Free energy of a sixteen-vertex model on the square lattice

Each edge of the infinite square lattice is empty (0) or carries a bond (1). A vertex has Boltzmann weight 3 with no bond, one bond or two bonds at a right angle; 2 with two bonds in line; 1 with three bonds or four bonds. Bound κ = lim Z^(1/N), where Z sums these weights on a rectangle of N vertices, with the outgoing edges free. The free energy per vertex is −kT ln κ.

Bounds are rounded outwards (lower ones down, upper ones up). Gaps and percentages come from the printed numbers.

Let λₙ and μₙ be the growth factors of Z per row on an open strip and on a cylinder, with rows of n vertices. Building Z column by column instead uses a matrix S that is symmetric, because the weights are mirror symmetric. Rayleigh's principle for S, with half of a strip as trial vector, gives κ^(n−m) ≥ λₙ/λₘ for even m < n, and tr Sⁿ gives κⁿ ≤ μₙ for even n (Calkin–Wilf).

Each growth factor is the top eigenvalue of a transfer matrix T, in which a row stands for the n edges that lead to the next. Rows equivalent under spatial symmetry form one class. Entry (i, j) sums the weights of all rows of class j that can follow one of class i.

With no vertices a row is one free edge, so λ₀ = 2.
Strip of 1, on 0, 1: T = [11 10; 10 5], so λ₁ = 8 + √109 ≈ 18.440.
Strip of 2, on 00, 01, 11: T = [61 112 52; 56 80 26; 52 52 13] maps (16, 12, 9) to (2788, 2090, 1573), so 2090/12 ≤ λ₂ ≤ 1573/9. Numerically, λ₂ ≈ 174.28.
Cylinder of 2, joined both ways round, on 00, 01, 11: T = [31 58 28; 29 42 13; 28 26 7] has the characteristic factor x³ − 80x² − 991x + 3842, so μ₂ ≈ 90.483.
Strip of 3, on 000, 001, 010, 011, 101, 111: T = [338 620 313 580 284 268; 310 439 290 413 142 134; 313 580 157 292 268 136; 290 413 146 209 134 68; 284 284 268 268 71 67; 268 268 136 136 67 34] maps (21, 16, 16, 12, 12, 9) to (34806, 26040, 26309, 19762, 19467, 14834), so 19467/12 ≤ λ₃ ≤ 34806/21. Numerically, λ₃ ≈ 1641.5.
Cylinder of 3, on 000, 001, 011, 111: T = [170 471 438 136; 157 371 284 70; 146 284 177 35; 136 210 105 18] maps (44, 33, 25, 19) to (36557, 27581, 20886, 15881), so 36557/44 ≤ μ₃ ≤ 15881/19. Numerically, μ₃ ≈ 834.42.
Strip of 4, on 0000, 0001, 0010, 0011, 0101, 0110, 0111, 1001, 1011, 1111: T = [1873 3436 3466 3212 3176 1618 2992 1576 2944 1384; 1718 2435 3194 2275 2266 1496 2132 788 1472 692; 1733 3194 2487 2304 2292 814 1510 1472 2124 700; 1606 2275 2304 1788 1488 758 1079 736 1062 350; 1588 2266 2292 1488 1782 752 1076 736 1062 350; 1618 2992 1628 1516 1504 410 764 1384 1400 356; 1496 2132 1510 1079 1076 382 547 692 700 178; 1576 1576 2944 1472 1472 1384 1384 394 736 346; 1472 1472 2124 1062 1062 700 700 368 531 175; 1384 1384 1400 700 700 356 356 346 350 89] maps (28, 21, 21, 16, 16, 16, 12, 16, 12, 9) to (434386, 324989, 327845, 246289, 245116, 248520, 186600, 243154, 184151, 140121), so 243154/16 ≤ λ₄ ≤ 327845/21. Numerically, λ₄ ≈ 15469.
Cylinder of 4, on 0000, 0001, 0011, 0101, 0111, 1111: T = [943 3488 3256 1610 3032 712; 872 2870 2334 1161 1855 358; 814 2334 1684 760 1102 182; 805 2322 1520 914 1098 181; 758 1855 1102 549 642 92; 712 1432 728 362 368 47] maps (58, 44, 33, 33, 25, 19) to (458072, 345368, 261568, 260069, 197865, 150367), so 345368/44 ≤ μ₄ ≤ 261568/33. Numerically, μ₄ ≈ 7886.2.

Each eigenvalue lies between a Rayleigh quotient and the largest ratio (Tv)ᵢ/vᵢ of a positive vector (Collatz–Wielandt), and what follows uses those enclosures unrounded, or the exact values. The table takes the best m, and gives the least gap so far in ln κ over the estimated entropy, Δ ≈ 1.28 per vertex.
n | m | κ ≥ | κ ≤ | gap/Δ | time
1 | 0 | 9.2201 | – | – | <0.01 s
2 | 0 | 9.3348 | 9.5123 | 1.5% | <0.01 s
3 | 2 | 9.4188 | – | 0.77% | <0.01 s
4 | 2 | 9.4210 | 9.4236 | 0.022% | <0.01 s
5 | 4 | 9.42266 | – | 0.0078% | <0.01 s
6 | 4 | 9.422708 | 9.422751 | 0.00036% | <0.01 s
7 | 6 | 9.422738 | – | 0.00011% | <0.01 s
8 | 6 | 9.42273917 | 9.42273991 | 6.1×10⁻⁶% | <0.01 s
9 | 8 | 9.42273972 | – | 1.6×10⁻⁶% | <0.01 s
10 | 8 | 9.422739738 | 9.422739752 | 1.2×10⁻⁷% | 0.01 s

Parity matters here: λ₂/λ₁ = 9.451 exceeds κ and μ₃^(1/3) = 9.4145 is below κ. In ln κ, the row n = 4 lies 0.014% of Δ below the best lower bound and 0.0071% above the best upper one, whereas the naive λ₄^(1/4) = 11.15 lies 13% above the upper.

Altogether 2.2431258889 ≤ ln κ ≤ 2.2431258905. Averaging each vertex weight independently, like Pauling, gives κ ≈ 4 × 36/16 = 9.0000, whose logarithm lies 3.6% of Δ below the lower bound.